TE gap above band 1 of a hexagonal photonic crystal of round holes, with plane group p31m

Light in the plane of an infinite crystal obeys −∇·(∇H/ε) = (2πν)² H, for the field perpendicular to the plane, where ν is 1 over the vacuum wavelength. The cell is spanned by two unit vectors 120° apart. With centres in fractional coordinates, ε = 1 in discs of radius 0.2 centred at (0, 3/4), (1/4, 1/4) and (3/4, 0); and ε = 12 elsewhere. Bound max ν₁(k) and min ν₂(k) over the Brillouin zone.

Bounds, including that on |k|, are rounded outwards (lower ones down, upper ones up). So are the percentages that bound gap/midgap, which come from the printed bounds on ν.

Wave vectors are listed in the reciprocal basis, so exp(2πi G·r) is periodic for integers G = (h, j), and |G|² = (4/3)[h² + hj + j²]. The discs fill f = 3×π×0.2²/(√3/2) ≈ 0.4353 of the cell. So 1/ε has mean 0.4824 and Fourier coefficients (11/12) × f F S, where F = 2J₁(x)/x at x = 2π|G| × radius, and S is the mean of exp(−2πi G·r) over the centres. These are the first few, with each entry calculated from unrounded values:

G | G² | x | F | S | coefficient
(1, 0) | 4/3 | 1.45 | 0.759 | 0.333 | 0.1009
(1, 1) | 4 | 2.51 | 0.393 | −0.333 + 0.667i | −0.0523 + 0.1045i
(2, 0) | 16/3 | 2.90 | 0.258 | −0.333 | −0.0343
(2, 1) | 28/3 | 3.84 | −0.002 | −0.333 + 0.667i | 0.0002 − 0.0004i
(3, 0) | 12 | 4.35 | −0.087 | 0.333 | −0.0115
(2, 2) | 16 | 5.03 | −0.131 | −0.333 | 0.0175
(3, 1) | 52/3 | 5.23 | −0.132 | 0.333 | −0.0175

Write [g] for a function's matrix in the kept plane waves. Ritz's method, with [1/ε], gives upper bounds. By Cauchy–Schwarz, multiplication by a positive g is at least the operator that is [1/g]⁻¹ on those waves and 0 on the rest. Apply that to g = 1/ε − 1/c, with a constant c > 12. The omitted waves then decouple and see ε = c. So replacing [1/ε] by 1/c + [1/g]⁻¹ gives lower bounds, so long as each omitted wave has |k + G|² ≥ cν².

For example, at k = (1/2, 0) keep the two waves with |k + G|² = 1/3, the next having 1. The better standing wave puts 0.4353 − 0.1101 of its squared gradient in the discs, so ν₁² ≤ (1/3)×(0.3252/1 + 0.6748/12), or ν₁ ≤ 0.357. For ν = 0.187, c ≈ 28.60, and the replacement's smaller eigenvalue is 1/c + 1/(0.3252×1.0362 + 0.6748×20.675) ≈ 0.1050, at least ν²/|k|² ≈ 0.1049. So ν₁ ≥ 0.187 there.

Symmetry and time reversal leave 1/12 of the zone, a triangle with corners Γ = (0, 0), M = (1/2, 0) and K = (1/3, 1/3). There |k| ≤ 0.667, so c = (least omitted |G| − 0.667)²/0.47², rounded down, serves up to ν = 0.47. The usual inverse rule, [ε]⁻¹, is the limit c → ∞, which has no such guarantee. Where a coarse search puts the edges:

waves | next G² | c | ν₁ at K | ν₂ at M | ν₂ by the inverse rule | time
19 | 28/3 | 25.8 | [0.226, 0.299] | [0.250, 0.407] | 0.276 | 6 ms
61 | 76/3 | 86.3 | [0.234, 0.253] | [0.284, 0.367] | 0.288 | 15 ms
199 | 76 | 293 | [0.2362, 0.2451] | [0.290, 0.346] | 0.292 | 0.1 s
595 | 676/3 | 931 | [0.2365, 0.2415] | [0.292, 0.326] | 0.293 | 2.0 s

With 595 waves, the symmetry points and corners have:

k | vacuum ν² | ν₁ | ν₂
Γ | 0, 4/3 (×6) | [0.000, 0.001] | [0.442, 0.480]
M | 1/3 (×2) | [0.212, 0.218] | [0.292, 0.326]
K | 4/9 (×3) | [0.236, 0.242] | [0.317, 0.350]

The quadratic form is convex in k. So on a triangle, the top Ritz value in the centre's lowest state is greatest at a corner, and bounds ν₁ from above. Five triangles give ν₁ ≤ 0.290:

corners | its ν there
Γ, (1/4, 0), (1/6, 1/6) | 0.109, 0.143, 0.170
(1/6, 1/6), (1/3, 1/12), (1/4, 1/4) | 0.161, 0.200, 0.223
(1/4, 0), M, (1/6, 1/6) | 0.147, 0.272, 0.173
(1/4, 1/4), (1/3, 1/12), K | 0.217, 0.219, 0.280
(1/3, 1/12), M, K | 0.216, 0.242, 0.290

For ν₂, take the lower-bound form, replace it by its tangent in k at the centre, and add a large penalty, of rank one, on its own lowest state there. The least eigenvalue is then at most ν₂², and concave in k, so it's least at a corner. Five triangles give ν₂ ≥ 0.260:

corners | its ν there
Γ, (1/4, 0), (1/6, 1/6) | 0.414, 0.365, 0.358
(1/6, 1/6), (1/3, 1/12), K | 0.356, 0.317, 0.260
(1/4, 0), (1/3, 1/12), (1/6, 1/6) | 0.368, 0.317, 0.367
(1/4, 0), M, (1/3, 1/12) | 0.358, 0.260, 0.323
(1/3, 1/12), M, K | 0.310, 0.276, 0.273

Now bisect the worst cell repeatedly, each half keeping its parent's bound if that is better.

triangles | max ν₁ ≤ | min ν₂ ≥ | gap/midgap ≥ | time
1 + 1 | 0.332 | 0.199 | not proved | 1.5 s
5 + 5 | 0.290 | 0.260 | not proved | 11 s
20 + 20 | 0.243 | 0.291 | 17.9% | 41 s
20 + 80 | 0.243 | 0.292 | 18.3% | 140 s

So 0.243 < ν < 0.292 has no TE mode. Conversely ν₁ ≥ 0.2365 at K and ν₂ ≤ 0.326 at M, which encloses both edges and limits the ratio to 31.9%. Before rounding, the cutoff's uncertainty in those two levels makes up nearly all of the enclosures' combined width. Those two Ritz states hold 92% and 50% of their electric energy where ε = 12.

TM modes fill this gap: band 2 runs from below 0.223 at M to above 0.352 at Γ.

With 301 waves and other sizes:

radius | max ν₁ | min ν₂
0.17 | [0.222, 0.228] | [0.239, 0.256]
0.19 | [0.231, 0.238] | [0.269, 0.306]
0.21 | [0.242, 0.251] | [0.321, 0.368]

Raising ε anywhere lowers every frequency, so 0.251 < ν < 0.269 stays free of TE modes even if each radius errs independently by up to 0.01.